# A lower bound that keeps the on-site repulsion, by freezing one spin at a time: one Cl–H σ bond and one unpaired electron of H₂N···Cl···H with Cl 2.14 Å from N and 1.74 Å from H5

The reacting complex H₂N···Cl···H, with Cl 2.14 Å from N and 1.74 Å from H5, in a straight line. We keep 3 electrons in 3 atom-centred combinations of ROHF/def2-SVP orbitals of the doublet, and freeze the other 24. They are 1 = p(Cl→H5), 2 = s(H5), 3 = p(N). Only the Coulomb integrals (pp|qq) are kept, and the mean field of the others is included in h.

H = Σ h_pq E_pq + ½ Σ (pq|rs) (E_pq E_rs − δ_qr E_ps), where E_pq = a†_p↑ a_q↑ + a†_p↓ a_q↓. It is defined by these rounded integrals, in units of 10 millihartree, with h_pq = h_qp and (pq|rs) = (qp|rs) = (rs|pq). Any others are zero.
h11 = −112, h22 = −98, h33 = −92, h12 = −17, h13 = 10, h23 = −2
(11|11) = 59, (11|22) = 34, (11|33) = 25, (22|22) = 68, (22|33) = 15, (33|33) = 68

Proved bounds are rounded outwards, gaps and percentages come from the printed bounds, and a number after “at most” is rounded up. Means, estimates and other approximate numbers below are rounded one at a time, so a list of them can miss its exact total in the last digit, and one that shows as zero may just be small.

The aim is to bound the lowest energy E of 3 electrons from below, by an argument whose matrices have only one row for each orbital. Write n1 = E_11, T12 = E_12 + E_21 and so on, and |A|² = A†A.

## A trial state

For an upper bound use a Gutzwiller state ψ. Start from the determinant with these molecular orbitals, given as unnormalized combinations of orbitals 1 to 3:
two electrons in (17, 20, −11)
one up electron in (1, 5, 10)
Expand it in occupations of the original orbitals, and multiply each term by g_p for every doubly occupied p, with g = (1, 0.45, 0.25).
Summing exactly over its 9 determinants gives, for the occupations and the main hops,
⟨n1⟩ ≈ 1.10, ⟨n2⟩ ≈ 0.92, ⟨n3⟩ ≈ 0.98, ⟨T12⟩ ≈ 1.77, ⟨T13⟩ ≈ −0.49
The one-electron part of H has the mean −338.58 and the repulsion 85.46, both rounded up, so E ≤ −253.12.

## Dropping the fluctuations

Measure the charges from round values near their means, δn = n − (1.1, 0.9, 1), and let W = ½ Σ (pp|qq) δn_p δn_q, summed over all p and q. Then
H − W = −171.895 − 21 n1 − 18.4 n2 − 17 n3 − 17 T12 + 10 T13 − 2 T23
Call the matrix of this one-electron operator F. Its eigenvalues, rounded down and checked exactly, are −38.57, −19.12 and 1.28. The Coulomb matrix (pp|qq) is positive definite, so dropping W and filling the lowest levels gives Onsager's bound, E ≥ −171.895 − 2·38.57 − 19.12 = −268.155.

That is about 15.04 below the upper bound, and ⟨W⟩ in ψ accounts for 10.54 of it, because hopping keeps the charges fluctuating:
⟨δn1²⟩ ≈ 0.32, ⟨δn2²⟩ ≈ 0.30, ⟨δn3²⟩ ≈ 0.05

## How much on-site repulsion can be kept

The next argument can handle on-site terms ½ u_p δn_p², so take as much of them out of W as leaves the rest a sum of squares. Then Σ u_p c_p² can't exceed Σ (pp|qq) c_p c_q for any charges c that add up to zero. The tightest limits from moving one charge between two orbitals, along with the tightest for each orbital, are
u1 + u2 ≤ 59, u1 + u3 ≤ 77
W is smallest on a pattern of charges near c = (3, −2, −1), which gives the limit 9 u1 + 4 u2 + u3 ≤ 373.
Each unit of u_p gains about ½ ⟨δn_p²⟩, and the estimates here use unrounded values. Equal values can go up to about 26.6, for an estimated gain of 9.0. By this estimate, it is better to spend where the fluctuation is largest for its coefficient in these limits. Within the limits from every possible c, we maximize a weighted sum of the √(u_p + ū), where ū is the limit for equal values. We try weighting by the fluctuations, and then by how fast each u_p raises the next argument's bound, and keep the u with the higher bound. Tuning numerically gives
u = (14, 43, 61), with an estimated gain of 10.2.
The δn add up to zero, so eliminate δn3 from W′ = W − ½ Σ u_p δn_p² and complete the square in each of the others in turn. The weights are about 1.0 and 0.75, both positive, so W′ ≥ 0, and dropping it leaves a Hubbard model.

## Freezing one spin at a time

Let z_p = n_p − 1 and s_pσ = 2 a†_pσ a_pσ − 1, which is ±1. Then ½ u_p z_p² = Δ_p (1 + s_p↑ s_p↓), with Δ = u/4. Following Langer and Mattis, give half of this interaction to each spin. The up electrons then move in a potential ±Δ_p that the down electrons set:
K↑ = Σ M_pq (a†_p↑ a_q↑ − ½ δ_pq), with M_pq = f_pq + δ_pq Δ_p s_p↓,
and likewise for K↓. Off the diagonal, f = F. On it, f_pp = F_pp − u_p z̄_p − μ − v_p, where z̄ = z − δn is roughly the mean of z, and μ is a chemical potential, which is tuned, and usually puts zero between the filled and empty eigenvalues of f, or near a half-filled one. The terms v_p z_p are held back to cancel ones that the squares will produce, so v is adjusted to match those, both before and after the squares are rounded. Take
Δ = (3.5, 10.75, 15.25)
z̄ = (0.1, −0.1, 0)
μ = −20
v = (−0.6, 1.4, 1.2)
Then f has the diagonal (−1.8, 4.5, 1.8). The constant gains tr F + Σ Δ + ½ Σ u z̄² + μ Σ z, and becomes −171.895 − 56.4 + 29.5 + 0.285 = −198.51. So
H ≥ K↑ + K↓ − 198.51 − 0.6 z1 + 1.4 z2 + 1.2 z3

For two vectors χ and φ, let C = Σ χ_p a_p↑ and B = Σ (Mφ)_p a_p↑. The s_p↓ commute with every a_q↑, so B†B + BB† is just |Mφ|², and the terms with six fermion operators cancel between these two squares:
|wC + B|² + |wC† − B†|² = w² |χ|² + |Mφ|² + w ([C†, B] + [B†, C])
If the χ and φ run over dual bases, the commutators add up to 4K↑. Since s² = 1, |Mφ|² = φ·Qφ + 2 Σ Δ_p φ_p (fφ)_p s_p↓, where Q = f² + Δ². So, dividing by 4w and adding the two spins,
K↑ + K↓ ≥ −Σ (w |χ|² + φ·Qφ/w)/2 − Σ r_p z_p, with r_p = Δ_p Σ φ_p (fφ)_p/w,
where the unlabelled sums run over the basis, and each member has its own w > 0. Call the first sum the cost. The lower triangle of Q, rounded, is
1: 404
2: −66, 429
3: 34, −183, 340

## Choosing the basis

The simplest choice makes χ = φ each orbital in turn, with w = √Q_pp. The cost is then about 20.1 + 20.7 + 18.4 = 59.2, which would give about −257.7 if the terms in z still cancelled. That wastes the off-diagonal part of Q. Replacing the basis vector φ⁽ᵏ⁾ by φ⁽ᵏ⁾ − x φ⁽ʲ⁾, and χ⁽ʲ⁾ by χ⁽ʲ⁾ + x χ⁽ᵏ⁾, keeps the bases dual. To second order it is best at x = Q_jk/(w_j (w_j + w_k)), where it gains Q_jk²/(2 w_j w_k (w_j + w_k)). These are the pairs with a Q_jk that is not rounded to zero, or the twelve largest if there are more, worked out from the unrounded Q.

| j, k | x | estimated gain |
| --- | --- | --- |
| 1, 2 | −0.08 | 0.13 |
| 1, 3 | 0.04 | 0.04 |
| 2, 3 | −0.23 | 1.12 |

No basis can bring the cost below the trace of √Q, which is about 57.9. That is reached when Σ w χχᵀ = √Q, so take the χ from completing squares in √Q, which to first order gives the x above. We choose the basis before the last adjustment of v, and so with a Q slightly different from the one shown. The dual vectors φ form a triangular matrix. Round it to one decimal, move entries below its diagonal by 0.1 where that lowers the cost, and drop those that gain almost nothing. The χ are then the exact duals of the φ, and are shown rounded. Each w is near √(φ·Qφ/|χ|²), and each cost (w |χ|² + φ·Qφ/w)/2 is rounded up.

| φ | χ | φ·Qφ | w | cost |
| --- | --- | --- | --- | --- |
| (1, 0, 0) | (1, −0.1, 0.02) | 404.5 | 20 | 20.22 |
| (0.1, 1, 0) | (0, 1, −0.2) | 420 | 20 | 20.9 |
| (0, 0.2, 1) | (0, 0, 1) | 284 | 17 | 16.86 |

They give r ≈ (−0.62, 1.37, 1.26). Since |z_p| ≤ 1, what is left of Σ (v_p − r_p) z_p is at least −0.11. Hence
E ≥ −198.51 − 20.22 − 20.9 − 16.86 − 0.11 = −256.6
which closes 77% of the gap between Onsager's bound and the upper bound.

## Where the slack is

The lower bound is at most 3.48 below the upper bound. Evaluating each nonnegative part in ψ shows where that slack lies.

| part | slack |
| --- | --- |
| W′, the repulsion that was dropped | 0.34 |
| the squares of the first row | 1.29 |
| the squares of the second row | 0.45 |
| the squares of the third row | 1.26 |
| rounding, and the leftover terms in z | 0.13 |
| rounding of the total and of the rows above | 0.01 |

## Result

So −256.60 ≤ E ≤ −253.12 is proved for this Hamiltonian. The window is 3.48 wide (about 35 millihartree). Diagonalizing in floating point gives E ≈ −253.15, which isn't part of the proof.

# The same method for the π electrons of azete with its C1–H5 bond stretched to 1.85 Å

Azete (C₃H₃N, SMILES C1=CN=C1, with its heavy atoms numbered from the left), with its C1–H5 bond stretched from 1.07 to 1.85 Å. Bond lengths in Å: C1–C2 1.33; N–C4 1.27. We keep 4 electrons in 4 atom-centred combinations of RHF/6-31G* orbitals, and freeze the other 24. They are 1 = p(C1), 2 = p(C2), 3 = p(N), 4 = p(C4). Only the Coulomb integrals (pp|qq) are kept, and the mean field of the others is included in h.

H = Σ h_pq E_pq + ½ Σ (pq|rs) (E_pq E_rs − δ_qr E_ps), where E_pq = a†_p↑ a_q↑ + a†_p↓ a_q↓. It is defined by these rounded integrals, in units of 10 millihartree, with h_pq = h_qp and (pq|rs) = (qp|rs) = (rs|pq). Any others are zero.
h11 = −127, h22 = −130, h33 = −144, h44 = −130, h12 = −15, h13 = 1, h14 = −11, h23 = −10, h24 = −1, h34 = −16
(11|11) = 62, (11|22) = 34, (11|33) = 24, (11|44) = 30, (22|22) = 62, (22|33) = 30, (22|44) = 25, (33|33) = 73, (33|44) = 36, (44|44) = 63

The aim is to bound the lowest energy E of 4 electrons from below, by an argument whose matrices have only one row for each orbital.

## A trial state

For an upper bound use a Gutzwiller state ψ. Start from the determinant with these molecular orbitals, given as unnormalized combinations of orbitals 1 to 4:
two electrons in each of (0, 0, 2, 1) and (13, 20, −1, 1)
Expand it in occupations of the original orbitals, and multiply each term by g_p for every doubly occupied p, with g = (1, 0.4, 0.4, 1).
Summing exactly over its 25 determinants gives, for the occupations and the main hops,
⟨n1⟩ ≈ 1.01, ⟨n2⟩ ≈ 0.98, ⟨n3⟩ ≈ 1.14, ⟨n4⟩ ≈ 0.87, ⟨T12⟩ ≈ 1.80, ⟨T14⟩ ≈ 0.13, ⟨T23⟩ ≈ −0.09, ⟨T34⟩ ≈ 1.79
The one-electron part of H has the mean −589.318 and the repulsion 197.543, both rounded up, so E ≤ −391.77.

## Dropping the fluctuations

Measure the charges from round values near their means, δn = n − (1, 1, 1.1, 0.9), and let W = ½ Σ (pp|qq) δn_p δn_q, summed over all p and q. Then
H − W = −310.22 − 8.6 n1 − 9.5 n2 − 13.8 n3 − 10.2 n4 − 15 T12 + T13 − 11 T14 − 10 T23 − T24 − 16 T34
Its eigenvalues, rounded down and checked exactly, are −36.73, −15.7, −5.28 and 15.6. The Coulomb matrix (pp|qq) is positive definite, so dropping W and filling the lowest levels gives Onsager's bound, E ≥ −310.22 − 2·36.73 − 2·15.7 = −415.08.

That is about 23.31 below the upper bound, and ⟨W⟩ in ψ accounts for 17.47 of it, because hopping keeps the charges fluctuating:
⟨δn1²⟩ ≈ 0.29, ⟨δn2²⟩ ≈ 0.29, ⟨δn3²⟩ ≈ 0.29, ⟨δn4²⟩ ≈ 0.29

## How much on-site repulsion can be kept

The next argument can handle on-site terms ½ u_p δn_p², so take as much of them out of W as leaves the rest a sum of squares. Then Σ u_p c_p² can't exceed Σ (pp|qq) c_p c_q for any charges c that add up to zero. The tightest limits from moving one charge between two orbitals, along with the tightest for each orbital, are
u1 + u2 ≤ 56, u1 + u4 ≤ 65, u3 + u4 ≤ 64
W is smallest on a pattern of charges near c = (1, −1, 1, −1), which gives the limit u1 + u2 + u3 + u4 ≤ 98.
Equal values can go up to about 24.0, for an estimated gain of 13.9. Tuning numerically gives
u = (22, 23, 28, 23), with an estimated gain of 13.9.
The δn add up to zero, so eliminate δn4 from W′ = W − ½ Σ u_p δn_p² and complete the square in each of the others in turn. The weights are about 10, 5.5 and 0.97, all positive, so W′ ≥ 0, and dropping it leaves a Hubbard model.

## Freezing one spin at a time

Take
Δ = (5.5, 5.75, 7, 5.75)
z̄ = (0, 0, 0.1, −0.1)
μ = −10
v = (0, 0.5, −1.7, 1)
Then f has the diagonal (1.4, 0, −4.9, 1.1). The constant gains tr F + Σ Δ + ½ Σ u z̄² + μ Σ z, and becomes −310.22 − 42.1 + 24 + 0.255 = −328.065. So
H ≥ K↑ + K↓ − 328.065 + 0.5 z2 − 1.7 z3 + z4

The lower triangle of Q, rounded, is
1: 379
2: −20, 359
3: 323, 50, 430
4: −29, 324, 60, 412

## Choosing the basis

The simplest choice makes χ = φ each orbital in turn, with w = √Q_pp. The cost is then about 19.5 + 18.9 + 20.7 + 20.3 = 79.4, which would give about −407.5 if the terms in z still cancelled. That wastes the off-diagonal part of Q. These are the pairs with a Q_jk that is not rounded to zero, or the twelve largest if there are more, worked out from the unrounded Q.

| j, k | x | estimated gain |
| --- | --- | --- |
| 1, 2 | −0.03 | 0.01 |
| 1, 3 | 0.41 | 3.20 |
| 1, 4 | −0.04 | 0.03 |
| 2, 3 | 0.07 | 0.08 |
| 2, 4 | 0.44 | 3.47 |
| 3, 4 | 0.07 | 0.10 |

No basis can bring the cost below the trace of √Q, which is about 70.0. That is reached when Σ w χχᵀ = √Q, so take the χ from completing squares in √Q, which to first order gives the x above.

| φ | χ | φ·Qφ | w | cost |
| --- | --- | --- | --- | --- |
| (1, 0, 0, 0) | (1, 0, 0.5, −0.05) | 379 | 17 | 21.8 |
| (0, 1, 0, 0) | (0, 1, 0.1, 0.61) | 359 | 16 | 22.28 |
| (−0.5, −0.1, 1, 0) | (0, 0, 1, 0.1) | 194 | 14 | 14 |
| (0.1, −0.6, −0.1, 1) | (0, 0, 0, 1) | 145.24 | 12 | 12.06 |

They give r ≈ (0.010, 0.534, −1.651, 1.054). Since |z_p| ≤ 1, what is left of Σ (v_p − r_p) z_p is at least −0.15. Hence
E ≥ −328.065 − 21.8 − 22.28 − 14 − 12.06 − 0.15 = −398.355
which closes 72% of the gap between Onsager's bound and the upper bound.

## Where the slack is

The lower bound is at most 6.59 below the upper bound.

| part | slack |
| --- | --- |
| W′, the repulsion that was dropped | 3.53 |
| the squares of the first row | 0.66 |
| the squares of the second row | 0.58 |
| the squares of the third row | 0.94 |
| the squares of the fourth row | 0.71 |
| rounding, and the leftover terms in z | 0.17 |

## Result

So, rounding outwards, −398.36 ≤ E ≤ −391.77 is proved for this Hamiltonian. The window is 6.59 wide (about 66 millihartree). Diagonalizing in floating point gives E ≈ −392.42, which isn't part of the proof.